Boundary terms in a cluster bound for the t–J model on the star lattice at n = 11/12

Spin-½ electrons move on an infinite two-dimensional lattice with sites A, B, C, D, E and F in each cell, and the operators c are projected so that no site is doubly occupied. Each cell's bonds, with the far end's cell offset in brackets, are of two types:
  α (in triangles): A–B, A–C, B–C, D–E, D–F, E–F, with t = 1, J = 0.3
  β (between triangles): A–D, E–B(1,0), F–C(0,1), with t = 0.5, J = 0.07
Each site has three bonds.

  H = Σ_bonds [−t T_ij + J(S_i·S_j − (1/4) n_i n_j)],

with T_ij = Σ_σ (c†_iσ c_jσ + h.c.), n_i = n_i↑ + n_i↓ and S_i the spin at i. There are n = 11/12 electrons per site, or 11/2 per cell, and e is the ground-state energy per site.

Take the cluster A00 B00 D00 E00 F00 C01, with sites numbered 1 to 6 in that order. Sites are named by position, so B10 is site B of cell (1,0). Which equalities between the means of equivalent operators raise its lower bound on e most, once the weights of H's own terms are optimized?

Bounds are rounded outwards (lower ones down, upper ones up). Gaps and percentages come from the printed numbers.

Averaging a ground state over the lattice's symmetries keeps its energy and gives equivalent terms equal means. All sites are equivalent. So if a cluster operator h has the same total coefficient, for each type of term, as one cell of H − μ Σ n_i, then 6e − 5.5μ = ⟨h⟩, which is at least the lowest level λ of h over all sectors of particle number and Sᶻ. Each bound has its own best μ, and a cluster's means refer to a mixture of the lowest states of h with the right density. The cluster has the bonds α 12 34 35 45, β 13 56. Equal weights give
  h = −1.5(T_12 + T_34 + T_35 + T_45) − 0.75(T_13 + T_56) + 0.45(S_1·S_2 + S_3·S_4 + S_3·S_5 + S_4·S_5) − 0.1125(n_1 n_2 + n_3 n_4 + n_3 n_5 + n_4 n_5) + 0.105(S_1·S_3 + S_5·S_6) − (21/800)(n_1 n_3 + n_5 n_6) − μ[(n_1 + n_2 + n_3 + n_4 + n_5 + n_6)],
and e ≥ −0.44427 at μ ≈ 2.81. The largest sector has 90 states. Some of the means that should agree are (uncertified)
  T_12 0.012, T_34 0.312, T_35 0.324, T_45 0.311;
  S_1·S_2 −0.736, S_3·S_4 −0.501, S_3·S_5 −0.109, S_4·S_5 −0.138;
  n_1 n_2 0.985, n_3 n_4 0.687, n_3 n_5 0.676, n_4 n_5 0.689;
  S_1·S_3 −0.036, S_5·S_6 −0.382;
  n_1 0.987, n_2 0.997, n_3 0.837, n_4 0.850, n_5 0.839, n_6 0.989.
The optimized weights, at μ = 2.25, round to
  h = −1.11 T_12 − 1.58 T_34 − 1.27 T_35 − 2.04 T_45 − 1.11 T_13 − 0.39 T_56 + 0.55 S_3·S_4 + 0.65 S_3·S_5 + 0.6 S_4·S_5 + 0.06 S_1·S_3 + 0.15 S_5·S_6 + 1.25 n_1 n_2 − 0.26 n_3 n_4 − 0.61 n_3 n_5 − 0.83 n_4 n_5 − 0.7425 n_1 n_3 + 0.69 n_5 n_6 − 2.65 n_1 − 2.33 n_2 − 2.26 n_3 − 2.48 n_4 − 2.82 n_5 − 0.96 n_6.
With 0, 1, 2, … electrons the lowest levels are about 0.00, −5.95, −10.16, −13.44, −14.20, −14.542, −14.546. The proved minimum gives e ≥ [−14.54573 + 2.25 × 5.5]/6 ≥ −0.36179. A separate certificate, not shown, has less rounded coefficients, and its own minimum over all particle numbers gives −0.36149.

Upper bounds come from trial states. Uncorrelated sites, filled at random, have energy about −0.07037. A Fermi sea with one fixed spin direction on each site in a doubled cell (a net spin of 0.06 per site, densities that differ by up to 0.25 on equivalent sites) gives e ≤ −0.21828. Separate strips holding 8/9 of the bonds, in matrix-product states of bond dimension 120, give e ≤ −0.33925. A gap is the distance from a lower bound to −0.33925, relative to the energy −0.07037 + 0.33925 = 0.26888 gained over the uncorrelated sites.

If operators O₁ and O₂ are equivalent in the lattice, a multiple of O₁ − O₂ may be added to h, and the best one forces ⟨O₁⟩ = ⟨O₂⟩. We write S_ij = ½ c†_i σ c_j + h.c. (σ being the Pauli matrices). For the five types of operator whose means disagree most, among simple ones on up to three orbitals, imposing just the most violated relation gives
  n_4 T_23 − n_2 T_14, with mean 0.253: e ≥ −0.35941;
  T_23 − T_14, with mean 0.253: e ≥ −0.35941;
  n_1 T_23 − n_3 T_14, with mean 0.253: e ≥ −0.35941;
  n_5 T_23 − n_2 T_15, with mean 0.214: e ≥ −0.35981;
  S_3·S_6 − S_2·S_3, with mean 0.144: e ≥ −0.36104.
Each step below makes such trials and keeps the best, reoptimizing all coefficients. An arrow is a translation, and ~ another symmetry.
step | O₁ | O₂ | their sites | ⟨O₁⟩, ⟨O₂⟩ before | both after | lower bound | its rise as a share of the starting gap
1 | n_4 T_23 | n_2 T_14 | E00 B00 D00 ~ B00 A00 E00 | 0.153, −0.100 | −0.059 | −0.35941 | 9.4%
2 | n_1 S_2·S_3 | n_5 S_4·S_6 | A00 B00 D00 ~ F00 E00 C01 | 0.071, −0.004 | 0.061 | −0.35931 | 0.4%
3 | T_14 | T_15 | A00 E00 ~ A00 F00 | −0.056, −0.094 | −0.076 | −0.35920 | 0.5%
4 | n_5 T_36 | n_5 T_46 | F00 D00 C01 ~ F00 E00 C01 | −0.065, −0.093 | −0.078 | −0.35917 | 0.1%
5 | n_3 S_4·S_6 | n_4 S_3·S_6 | D00 E00 C01 ~ E00 D00 C01 | 0.064, 0.004 | 0.055 | −0.35908 | 0.4%
6 | n_3 S_1·S_5 | n_3 S_1·S_4 | D00 A00 F00 ~ D00 A00 E00 | 0.067, 0.044 | 0.054 | −0.35908 | 0%
7 | S_4·S_56 | S_2·S_13 | E00 F00 C01 ~ B00 A00 D00 | 0.001, −0.006 | −0.0005 | −0.35901 | 0.3%
8 | n_4 S_2·S_3 | n_2 S_1·S_4 | E00 B00 D00 ~ B00 A00 E00 | 0.056, 0.050 | 0.055 | −0.35900 | 0.04%
9 | n_5 S_2·S_3 | n_2 S_1·S_5 | F00 B00 D00 ~ B00 A00 F00 | 0.057, 0.052 | 0.056 | −0.35899 | 0.04%

Optimizing the weights of H's terms imposes 17 relations and gives −0.36149. Whole families add to that:
family | more relations | lower bound | share of that gap closed
+ n_k S_i·S_j | 28 | −0.35889 | 12%
+ S_k·S_ij | 28 | −0.35916 | 10%
+ T_ij | 4 | −0.35924 | 10%
+ n_k T_ij | 28 | −0.35924 | 10%
+ S_i·S_j | 4 | −0.36058 | 4.1%
+ the families on up to two orbitals together | 12 | −0.35907 | 11%
+ the families on up to three orbitals together | 104 | −0.35870 | 13%
The single families' largest mismatches at the optimized weights are n_2 S_1·S_4 0.078 against n_4 S_2·S_3 −0.049; S_4·S_13 0.011 against S_2·S_13 −0.119; T_23 0.153 against T_14 −0.100; n_1 T_23 0.153 against n_3 T_14 −0.100; S_3·S_6 0.095 against S_2·S_3 −0.049.
The families n_i n_j and n_k n_i n_j, with twelve relations in all, gain next to nothing alone and have no row. The last row took 1 s from a warm start, and the nine chosen relations reach 90% of its gain over their starting point.

The gap 0.01945 of the best bound splits among the terms of H by the difference of their uncertified means:
term | coefficient per site | mean in the bound | in the best trial state | part of the gap
T_ij on α bonds | −1 | 0.16653 | 0.16429 | 0.00224
T_ij on β bonds | −0.25 | 0.16595 | 0.10759 | 0.01459
S_i·S_j on β bonds | 0.035 | −0.17893 | −0.10197 | 0.00269
Three smaller terms, not listed, make up −0.00008. These approximate parts add up to 0.01944.

Result: −0.35870 ≤ e ≤ −0.33925, a gap of 7.2%. The lower bound comes from adding the families on up to three orbitals together, by a separate certificate that is not shown. The best mean-field energy found, −0.21828, is too high by 0.12097 to 0.14042.